Lehmann's bounds on four ¹A₁ levels of He₂H₂⁴⁺ (T shape, R = 1.5 bohr)

Two electrons move in the continuum around fixed nuclei: He(1), He(2) and H(2) are each a distance R from H(1), with He(1) and He(2) opposite and H(2) at right angles to them, where R = 1.5. In atomic units Ĥ = h₁ + h₂ + 1/r₁₂, with h = −∇²/2 − 1/r_H(1) − 2/r_He(1) − 2/r_He(2) − 1/r_H(2). Energies omit the nuclear repulsion, 1/1.5 + 2·2/1.5 + 2·2/2.1213 + 4/3 ≈ 6.552. The point group is C2v, with H(1) at (0, 0, −0.25), He(1) at (0, 1.50, −0.25), He(2) at (0, −1.50, −0.25) and H(2) at (0, 0, 1.25). In the sector ¹A₁ (totally symmetric), the levels are E₀ ≤ E₁ ≤ …, with each multiplet counted once. Enclose the lowest few together.

Energy bounds are rounded outwards (lower ones and ρ down, upper ones up), and certified gaps are rounded up. Heights above E₀ and their percentages come from the printed bounds.

The states of h below −0.89 are counted by the eigenvalues above 1 of its Birman–Schwinger kernel. Expanding that in 2024 Sturmians, with a bound on the rest, shows that eigenvalue number 28 is at most 0.989, so there are only 27: 11×a₁ + 7×b₂ + 6×b₁ + 3×a₂. Gaussian orbitals |i⟩ approximate those, and 3×b₂ + 4×a₁ + 2×b₁ + a₂ more allow for correlation. Bounds on their residuals prove h ≥ Σ eᵢ|i⟩⟨i| − 0.89(1 − P), where P projects on all 37. These are the main ones used below, with their radius about the centre of charge, their mean inverse distance from each kind of centre (which shows where they sit) and their e:

orbital | √⟨r²⟩ | ⟨1/r_H(1)⟩ | ⟨1/r_He(1)⟩ | ⟨1/r_H(2)⟩ | e
1a₁ | 1.39 | 1.00 | 0.99 | 0.60 | −4.077
1b₂ | 1.63 | 0.70 | 1.21 | 0.49 | −3.790
2a₁ | 1.53 | 0.93 | 0.84 | 0.91 | −2.944
3a₁ | 1.66 | 0.93 | 0.58 | 0.82 | −2.523
4a₁ | 2.4 | 0.58 | 0.47 | 0.46 | −1.858
5a₁ | 2.5 | 0.47 | 0.43 | 0.59 | −1.586

Without repulsion a configuration has its bare energy, the sum of its e. A state with an electron outside P is only known to lie above −4.077 − 0.89 = −4.967, a ceiling on every bound from these orbitals. Bazley's projection restores part of the repulsion: by Cauchy–Schwarz, 1/r₁₂ is at least the operator that is (Q r₁₂ Q)⁻¹ on a set Q of configurations and 0 elsewhere, so that replacement lowers every level.

Alone in Q, a configuration is lifted by 1/⟨r₁₂⟩, which is less than its true ⟨1/r₁₂⟩, while the others stay at their bare energies. The lowest few are:

sector | configuration | bare | ⟨r₁₂⟩ | bare + 1/⟨r₁₂⟩ | ⟨1/r₁₂⟩
¹A₁ | (1a₁)² | −4.077 − 4.077 = −8.154 | 1.763 | −7.59 | 0.791
¹A₁ | (1b₂)² | −3.790 − 3.790 = −7.580 | 1.993 | −7.08 | 0.841
¹A₁ | 1a₁ 2a₁ | −4.077 − 2.944 = −7.021 | 1.780 | −6.46 | 0.858
¹A₁ | 1a₁ 3a₁ | −4.077 − 2.523 = −6.600 | 1.894 | −6.07 | 0.718
¹A₁ | 1a₁ 4a₁ | −4.077 − 1.858 = −5.935 | 2.570 | −5.55 | 0.511
¹A₁ | (2a₁)² | −2.944 − 2.944 = −5.888 | 1.924 | −5.37 | 0.730
¹A₁ | 1a₁ 5a₁ | −4.077 − 1.586 = −5.663 | 2.681 | −5.29 | 0.459

That projection supplies a ρ ≤ Eₙ. Take the lowest n Ritz functions ψ of K correlated Gaussians, with upper bounds λ and residuals r = (Ĥ − λ)ψ. If their matrix of (Ĥ − x)(Ĥ − ρ) has k negative eigenvalues, then at least k levels lie between x and ρ, so Eₙ₋ₖ > x. That is Lehmann's bound. Even with half its kinetic energy, h is certified to stay above −6.9. So with T the electrons' kinetic energy and any s > 0, Ĥ + c ≥ (T + s)/2 for c = 13.8 + s/2. Dividing the product by Ĥ + c gives a weighted bound, in which (ρ + c)μ takes the place of ‖r‖² when x is near λ, for a certified μ ≥ 2⟨r|(T + s)⁻¹|r⟩. For comparison, "one by one" estimates the gap from applying that to single functions from the top down, each taking as its ρ the better of the result for the level above and Bazley's bound on it.

¹A₁ has 15·16/2 (a₁⊗a₁) + 10·11/2 (b₂⊗b₂) + 8·9/2 (b₁⊗b₁) + 4·5/2 (a₂⊗a₂) = 221 configurations. With Q made from the lowest orbitals:

orbitals | size of Q | E₀ ≥ | E₁ ≥ | E₂ ≥ | E₃ ≥ | E₄ ≥
1 | 1 | −7.587 | −7.580 | −7.021 | −6.600 | −5.935
2 | 2 | −7.586 | −7.021 | −6.914 | −6.600 | −5.935
3 | 4 | −7.581 | −6.905 | −6.600 | −6.317 | −5.935
4 | 7 | −7.573 | −6.896 | −6.324 | −6.019 | −5.935
6 | 12 | −7.566 | −6.891 | −6.321 | −6.017 | −5.663
9 | 18 | −7.566 | −6.878 | −6.313 | −6.012 | −5.663
13 | 35 | −7.565 | −6.876 | −6.296 | −5.995 | −5.525
27 | 121 | −7.562 | −6.868 | −6.284 | −5.985 | −5.514
32 | 175 | −7.560 | −6.860 | −6.261 | −5.961 | −5.512
37 | 221 | −7.556 | −6.840 | −6.248 | −5.956 | −5.502

Take n = 4, ρ = −5.502, s = 5 and c = 16.3. In brackets is each Ritz value's gap to its weighted lower bound, with both rounded outwards:

K | λ₀ | λ₁ | λ₂ | λ₃ | seconds
8 | −7.422 (3.337) | −6.675 (2.277) | −6.031 (2.307) | −5.727 (2.321) | 0.2
16 | −7.503 (0.496) | −6.749 (1.060) | −6.130 (1.252) | −5.830 (1.426) | 0.4
32 | −7.527 (0.102) | −6.779 (0.162) | −6.169 (0.695) | −5.878 (0.644) | 0.8
64 | −7.534 (0.019) | −6.787 (0.035) | −6.182 (0.121) | −5.898 (0.202) | 3.0
128 | −7.5361 (0.0039) | −6.7895 (0.0071) | −6.185 (0.023) | −5.902 (0.038) | 14
256 | −7.53645 (0.00052) | −6.7899 (0.0011) | −6.1865 (0.0033) | −5.9028 (0.0065) | 57

At K = 256, the certified gaps compare with the estimates from the matrix's diagonal alone:

level | ‖r‖²/(ρ − λ) | unweighted gap | μ(ρ + c)/(ρ − λ) | weighted gap | one by one
E₀ | 0.354/2.03445 ≈ 0.17 | 0.19 | 9.61×10⁻⁵·10.798/2.03445 ≈ 0.00051 | 0.00052 | 0.0012
E₁ | 0.386/1.2879 ≈ 0.30 | 0.32 | 0.000127·10.798/1.2879 ≈ 0.0011 | 0.0011 | 0.0022
E₂ | 0.325/0.6845 ≈ 0.47 | 0.54 | 0.000200·10.798/0.6845 ≈ 0.0032 | 0.0033 | 0.0075
E₃ | 0.319/0.4008 ≈ 0.80 | 0.73 | 0.000239·10.798/0.4008 ≈ 0.0064 | 0.0065 | 0.0064

level | leading configurations (uncertified) | best enclosure | height above E₀
E₀ | (1a₁)² 82%, (1b₂)² 16% | [−7.53697, −7.53645] | —
E₁ | (1b₂)² 65%, 1a₁ 2a₁ 15% | [−6.7910, −6.7899] | [0.74545, 0.74707] (±0.11%)
E₂ | 1a₁ 2a₁ 64%, 1a₁ 3a₁ 19% | [−6.1898, −6.1865] | [1.34665, 1.35047] (±0.14%)
E₃ | 1a₁ 3a₁ 74%, 1a₁ 2a₁ 15% | [−5.9093, −5.9028] | [1.62715, 1.63417] (±0.22%)